Free energy of the repulsive lattice gas on the square lattice with two types of bond

The infinite square lattice has a site at each integer (x,y). Sites that differ by (1,0) share a bond of type 1, and those that differ by (0,1) share a bond of type 2. Each site holds n = 0 or 1 particles. The Boltzmann weight has a factor (1/4)^(nᵢnⱼ) for each bond of type 1 and (1/3)^(nᵢnⱼ) for each bond of type 2. Bound κ = lim Z^(1/N), where Z sums these weights on a rectangle of N sites with free boundaries. The free energy per site is −kT ln κ.

Bounds are rounded outwards (lower ones down, upper ones up), and the gaps between them come from the printed numbers.

Let λₙ and μₙ be the growth factors of Z per row on an open strip and on a cylinder, with rows of n sites along y. Building Z column by column instead uses a matrix S that is symmetric, because the weights are mirror symmetric. Rayleigh's principle for S, with half of a strip as trial vector, gives κ^(n−m) ≥ λₙ/λₘ for odd m < n, and tr Sⁿ gives κⁿ ≤ μₙ for even n (Calkin–Wilf).

Each growth factor is the top eigenvalue of a transfer matrix T. Rows equivalent under spatial symmetry form one class. Entry (i, j) sums the weights of all rows of class j that can follow one of class i.

Strip of 1, on 0, 1: 4T = [4 4; 4 1], so λ₁ = (5 + √73)/8 ≈ 1.6930.
Strip of 2, on 00, 01, 11: 48T = [48 96 16; 48 60 4; 48 24 1] maps (27, 20, 14) to (3440, 2552, 1790), so 3440/27 ≤ 48λ₂ ≤ 1790/14. Numerically, λ₂ ≈ 2.6567.
Cylinder of 2, joined both ways round, on 00, 01, 11: 144T = [144 288 16; 144 180 4; 144 72 1] maps (13, 10, 7) to (4864, 3700, 2599), so 3700/10 ≤ 144μ₂ ≤ 4864/13. Numerically, μ₂ ≈ 2.5827.
Strip of 3, on 000, 001, 010, 011, 101, 111: 576T = [576 1152 576 384 576 64; 576 720 576 240 144 16; 576 1152 144 96 576 16; 576 720 144 60 144 4; 576 288 576 96 36 4; 576 288 144 24 36 1] maps (26, 19, 20, 14, 14, 10) to (62464, 45712, 49312, 34432, 33856, 24178), so 62464/26 ≤ 576λ₃ ≤ 49312/20. Numerically, λ₃ ≈ 4.2026.
Cylinder of 3, on 000, 001, 011, 111: 1728T = [1728 5184 1728 64; 1728 3888 864 16; 1728 2592 324 4; 1728 1296 108 1] maps (36, 28, 21, 15) to (244608, 189456, 141648, 100779), so 100779/15 ≤ 1728μ₃ ≤ 244608/36. Numerically, μ₃ ≈ 3.9195.
Strip of 4, on 0000, 0001, 0010, 0011, 0101, 0110, 0111, 1001, 1011, 1111: 6912T = [6912 13824 13824 4608 13824 2304 1536 6912 4608 256; 6912 8640 13824 2880 8640 2304 960 1728 1152 64; 6912 13824 8640 2880 8640 576 384 6912 2880 64; 6912 8640 8640 2448 3456 576 240 1728 720 16; 6912 8640 8640 1152 7344 576 240 1728 720 16; 6912 13824 3456 1152 3456 144 96 6912 1152 16; 6912 8640 3456 720 2160 144 60 1728 288 4; 6912 3456 13824 1152 3456 2304 384 432 288 16; 6912 3456 8640 720 2160 576 96 432 180 4; 6912 3456 3456 288 864 144 24 432 72 1] maps (52, 38, 40, 28, 30, 30, 21, 28, 21, 15) to (2376960, 1743360, 1850496, 1291632, 1371984, 1383216, 971016, 1275216, 956544, 681423), so 681423/15 ≤ 6912λ₄ ≤ 1850496/40. Numerically, λ₄ ≈ 6.6421.
Cylinder of 4, on 0000, 0001, 0011, 0101, 0111, 1111: 20736T = [20736 82944 27648 41472 9216 256; 20736 67392 17280 25920 4032 64; 20736 51840 10800 10368 1440 16; 20736 51840 6912 22032 1440 16; 20736 36288 4320 6480 468 4; 20736 20736 1728 2592 144 1] maps (56, 43, 32, 34, 24, 17) to (7248128, 5591168, 4123280, 4395440, 3091460, 2199761), so 3091460/24 ≤ 20736μ₄ ≤ 5591168/43. Numerically, μ₄ ≈ 6.2523.

Each eigenvalue lies between a Rayleigh quotient and the largest ratio (Tv)ᵢ/vᵢ of a positive vector (Collatz–Wielandt), and what follows uses those enclosures unrounded, or the exact values. The table takes the best m, and gives the least gap so far in ln κ over the estimated entropy, Δ ≈ 0.532 per site.
n | m | κ ≥ | κ ≤ | gap/Δ | time
2 | 1 | 1.5692 | 1.6071 | 4.5% | <0.01 s
3 | 1 | 1.5755 | – | 3.7% | <0.01 s
4 | 3 | 1.58047 | 1.58129 | 0.097% | <0.01 s
5 | 3 | 1.58055 | – | 0.088% | <0.01 s
6 | 5 | 1.580611 | 1.580641 | 0.0036% | <0.01 s
7 | 5 | 1.580612 | – | 0.0034% | <0.01 s
8 | 7 | 1.5806134 | 1.5806149 | 0.00018% | <0.01 s
9 | 7 | 1.5806135 | – | 0.00017% | <0.01 s
10 | 9 | 1.580613513 | 1.580613587 | 8.8×10⁻⁶% | <0.01 s
11 | 9 | 1.580613513 | – | 8.8×10⁻⁶% | <0.01 s
12 | 11 | 1.5806135138 | 1.5806135182 | 5.2×10⁻⁷% | 0.03 s

Parity matters here: λ₃/λ₂ = 1.5819 exceeds κ and μ₃^(1/3) = 1.5767 is below κ. Strips and cylinders with rows along x give 1.58061351 ≤ κ ≤ 1.58061376 up to n = 10.

Altogether 0.4578130715 ≤ ln κ ≤ 0.4578130744. With all weights raised to the powers 1 ∓ 0.0002, μ₁₂ gives κ ≤ 1.5806369173 and κ ≤ 1.5805901274. As ln κ is convex in that power, chords to κ ≥ 1.5806135138 bound its slope, the mean log weight per site: −0.074033 ≤ ⟨ln w⟩ ≤ −0.073979. So the entropy has 0.531792 ≤ ln κ − ⟨ln w⟩ ≤ 0.531847.